Density-matrix bounds for hydrogen sulfide (H₂S) as H1–S–H2 bends, (6e, 5o)

The model geometry is C2v, with these bond lengths in Å: each S–H 1.35. Angle: H1–S–H2 92°. From there the angle H1–S–H2 is set to θ = 75°, 90°, 105°, 120°, 135°, 150°, 165° and 180°. At each point H is the Coulomb Hamiltonian of 6 electrons in the 5 natural orbitals of a ¹A₁ CASSCF/cc-pVTZ solution, with 6 inner orbitals (4 a₁, 1 b₁, 1 b₂) kept full. This finite model is defined by its integrals in double precision, and its lower bounds say nothing about the continuum.

Orbitals at 90° (C2v labels; main atomic weights):
1 (b₁): S 3pπ
2 (a₁): σ(S–H); S 3p 59%, H 1s 38%
3 (b₂): σ(S–H); S 3p 51%, H 1s 47%
4 (b₂): σ*(S–H); H 1s 52%, S 3p 46%
5 (a₁): σ*(S–H); H 1s 51%, S 3p 29%

E(θ) is H's lowest singlet eigenvalue, in millihartree (mEh) from −398.712 hartree. The correlation energy will mean its depth below the restricted Hartree–Fock solution of H that is reached from Φ, the closed-shell determinant of these orbitals with most weight in that state. How do the lower bounds hold up along this path, and do MP2 or coupled cluster fall below them?

Energy bounds are rounded outwards (lower ones down, upper ones up), and MP2, CCSD and CCSD(T) energies towards E. The bounds' gaps, and the percentages that follow, come from the printed numbers, and are rounded up where marked ≤.

⟨H⟩ is linear in the one- and two-electron density matrices (the moments), so its minimum under conditions that every state obeys is a lower bound, here certified in interval arithmetic. The minimizing moments are called the optimum. With annihilators a, occupations n = a†a and their total N, ⟨B†B⟩ ≥ 0 for any linear combination B of monomials aa (D), a†a† (Q) or a†a (G). For aaa (T1) or a†aa (T2), the three-electron terms cancel in ⟨B†B + BB†⟩ ≥ 0. The moments are spin-invariant, and obey the sum rules ⟨X(N − 6)⟩ = ⟨XS_z⟩ = 0 for X = 1 or a†a.

Full CI gives the trial state Ψ (¹A₁), which is numerically exact, so the gaps below are the lower bounds' own slack.
θ | natural occupations | weight of Φ | correlation energy | E ≤
75° | 2.00 1.98 1.97 0.03 0.02 | 0.97 | 35.8 | −24.576
90° | 2.00 1.98 1.97 0.03 0.02 | 0.98 | 33.3 | −33.012
105° | 2.00 1.98 1.98 0.03 0.02 | 0.98 | 32.7 | −29.337
120° | 2.00 1.98 1.98 0.03 0.02 | 0.98 | 33.5 | −14.469
135° | 2.00 1.97 1.97 0.04 0.02 | 0.97 | 35.4 | 9.933
150° | 2.00 1.97 1.97 0.05 0.01 | 0.97 | 37.9 | 41.221
165° | 2.00 1.98 1.96 0.05 0.01 | 0.97 | 38.9 | 73.966
180° | 1.99 1.99 1.96 0.05 0.01 | 0.97 | 34.7 | 93.487

Lower bounds, with each gap as a share of the correlation energy:
θ | DQ | DQG | DQG+T1 | DQG+T1+T2
75° | −62.9 (107%) | −25.450 (2.4%) | −24.761 (0.52%) | −24.583 (0.020%)
90° | −55.1 (66%) | −34.036 (3.1%) | −33.081 (0.21%) | −33.014 (≤ 0.0061%)
105° | −45.14 (48%) | −30.233 (2.7%) | −29.369 (0.098%) | −29.338 (≤ 0.0031%)
120° | −28.42 (42%) | −15.148 (2.0%) | −14.508 (0.12%) | −14.470 (≤ 0.0030%)
135° | −5.00 (42%) | 9.406 (1.5%) | 9.881 (0.15%) | 9.932 (≤ 0.0029%)
150° | 22.62 (49%) | 40.689 (1.4%) | 41.140 (0.21%) | 41.219 (≤ 0.0053%)
165° | 47.5 (68%) | 72.993 (2.5%) | 73.838 (0.33%) | 73.964 (≤ 0.0052%)
180° | 74.08 (56%) | 92.246 (3.6%) | 93.270 (0.63%) | 93.484 (0.0086%)
mean seconds | 0.04 | 0.06 | 0.08 | 0.2

Next is the DQG optimum, uncertified. An eigenvalue is the least value of a condition's mean square over B with coefficients of norm 1 (– if above −10⁻⁵).
θ | DQG gap | largest difference from Ψ's occupations | T1 eigenvalue | T2 eigenvalue | gap closed by T1
75° | 0.874 | 0.0018 | −0.0012 | −0.0024 | 79%
90° | 1.024 | 0.0018 | −0.0015 | −0.0028 | 93%
105° | 0.896 | 0.0018 | −0.0014 | −0.0024 | 96%
120° | 0.679 | 0.0014 | −0.00098 | −0.0017 | 94%
135° | 0.527 | 0.0011 | −0.00062 | −0.00095 | 90%
150° | 0.532 | 0.0008 | −0.00055 | −0.0011 | 85%
165° | 0.973 | 0.0018 | −0.0013 | −0.0023 | 87%
180° | 1.241 | 0.0028 | −0.0010 | −0.0019 | 83%

At 90°, Ψ has the leading weights |22200⟩ 0.976, |21111⟩ 0.010, |22020⟩ 0.0057 (digits are occupations of that point's natural orbitals, in order). The DQG optimum violates T2, for example on orbitals 2, 3 [σ(S–H)] and 4, 5 [σ*(S–H)]. Take B₁ = a†₄↓a₅↑a₃↓ and B₂ = a†₅↓a₅↑a₂↓ (braces are anticommutators).
rounded mean of | Ψ | DQG
{B₁†, B₁} = n₃↓(1−n₄↓)n₅↑ + (1−n₃↓)n₄↓(1−n₅↑) = n₄↓ − n₃↓n₄↓ + n₃↓n₅↑ − n₄↓n₅↑ | 0.0095 | 0.0112
{B₂†, B₂} = n₂↓n₅↑(1−n₅↓) + (1−n₂↓)(1−n₅↑)n₅↓ | 0.0057 | 0.0036
{B₁†, B₂} = −[n₅↑ + (1−n₅↑)]a†₃↓a†₅↓a₄↓a₂↓ = −a†₃↓a†₅↓a₄↓a₂↓ | −0.0071 | −0.0074
In the last column the cross term's size exceeds the Cauchy–Schwarz limit √(0.0112×0.0036) = 0.0063. For B = B₁ + 2B₂, ⟨B†B + BB†⟩ = 0.0112 + 4×0.0036 − 4×0.0074 = −0.0040, against 0.0039 in Ψ. Alone, this 2×2 block gives E ≥ −33.880, closing 15% of the gap.

That optimum also violates T1, for example on orbitals 2, 3 [σ(S–H)] and 5 [σ*(S–H)]. Take B₁ = a₅↑a₃↓a₃↑ and B₂ = a₅↑a₂↓a₂↑.
rounded mean of | Ψ | DQG
{B₁†, B₁} = n₃↑n₃↓n₅↑ + (1−n₃↑)(1−n₃↓)(1−n₅↑) = 1 − n₃↑ − n₃↓ − n₅↑ + n₃↑n₃↓ + n₃↑n₅↑ + n₃↓n₅↑ | 0.0095 | 0.0112
{B₂†, B₂} = n₂↑n₂↓n₅↑ + (1−n₂↑)(1−n₂↓)(1−n₅↑) | 0.0042 | 0.0030
{B₁†, B₂} = [n₅↑ + (1−n₅↑)]a†₃↑a†₃↓a₂↓a₂↑ = a†₃↑a†₃↓a₂↓a₂↑ | 0.0058 | 0.0067
In the last column the cross term's size exceeds the Cauchy–Schwarz limit √(0.0112×0.0030) = 0.0058. For B = B₁ − 2B₂, ⟨B†B + BB†⟩ = 0.0112 + 4×0.0030 − 4×0.0067 = −0.0036, against 0.0031 in Ψ. Alone, this 2×2 block gives E ≥ −33.935, closing 9.9% of the gap.

At 180°, where the DQG gap is largest in mEh, Ψ has the leading weights |22200⟩ 0.968, |22020⟩ 0.016, |20220⟩ 0.0070. The DQG optimum violates T2, for example on orbitals 1 [σ(S–H)] and 4, 5 [σ*(S–H)]. Take B₁ = a†₁↓a₄↑a₁↑ and B₂ = a†₅↓a₅↑a₄↑.
rounded mean of | Ψ | DQG
{B₁†, B₁} = n₁↑(1−n₁↓)n₄↑ + (1−n₁↑)n₁↓(1−n₄↑) = n₁↓ − n₁↑n₁↓ + n₁↑n₄↑ − n₁↓n₄↑ | 0.0011 | 0.0007
{B₂†, B₂} = n₄↑n₅↑(1−n₅↓) + (1−n₄↑)(1−n₅↑)n₅↓ | 0.0008 | 0.0004
{B₁†, B₂} = −[n₄↑ + (1−n₄↑)]a†₁↑a†₅↓a₅↑a₁↓ = −a†₁↑a†₅↓a₅↑a₁↓ | −0.0009 | −0.0012
In the last column the cross term's size exceeds the Cauchy–Schwarz limit √(0.0007×0.0004) = 0.0005. For B = B₁ + B₂, ⟨B†B + BB†⟩ = 0.0007 + 0.0004 − 2×0.0012 = −0.0013, against 0.0001 in Ψ. Alone, this 2×2 block gives E ≥ 92.485, closing 19% of the gap.

MP2, CCSD (iterated from the CISD amplitudes) and CCSD(T) are floating-point values for the same H, on the restricted Hartree–Fock solution that Φ relaxes to.
θ | HOMO–LUMO gap (hartree) | MP2 | CCSD | CCSD(T)
75° | 0.72 | −12.7 | −24.544 | −24.555
90° | 0.80 | −21.5 | −33.002 | −33.007
105° | 0.84 | −18.0 | −29.320 | −29.331
120° | 0.76 | −2.6 | −14.437 | −14.457
135° | 0.67 | 22.7 | 9.982 | 9.952
150° | 0.59 | 54.9 | 41.286 | 41.248
165° | 0.53 | 87.7 | 74.030 | 73.996
180° | 0.50 | 105.8 | 93.550 | 93.515
All the values shown lie above the upper bounds, and so above E.

One point's lower bound and another's upper bound enclose E(180°) − E(90°), which the trial energies put at 126.499.
conditions | at least | at most | width over that
DQG | 92.246 − (−33.012) = 125.258 | 93.487 − (−34.036) = 127.523 | 1.8%
DQG+T1 | 93.270 − (−33.012) = 126.282 | 93.487 − (−33.081) = 126.568 | 0.23%
DQG+T1+T2 | 93.484 − (−33.012) = 126.496 | 93.487 − (−33.014) = 126.501 | 0.0040%
DQG proves that 90° is the lowest of these points in this orbital space, whereas DQ cannot rule out 75° or 105°.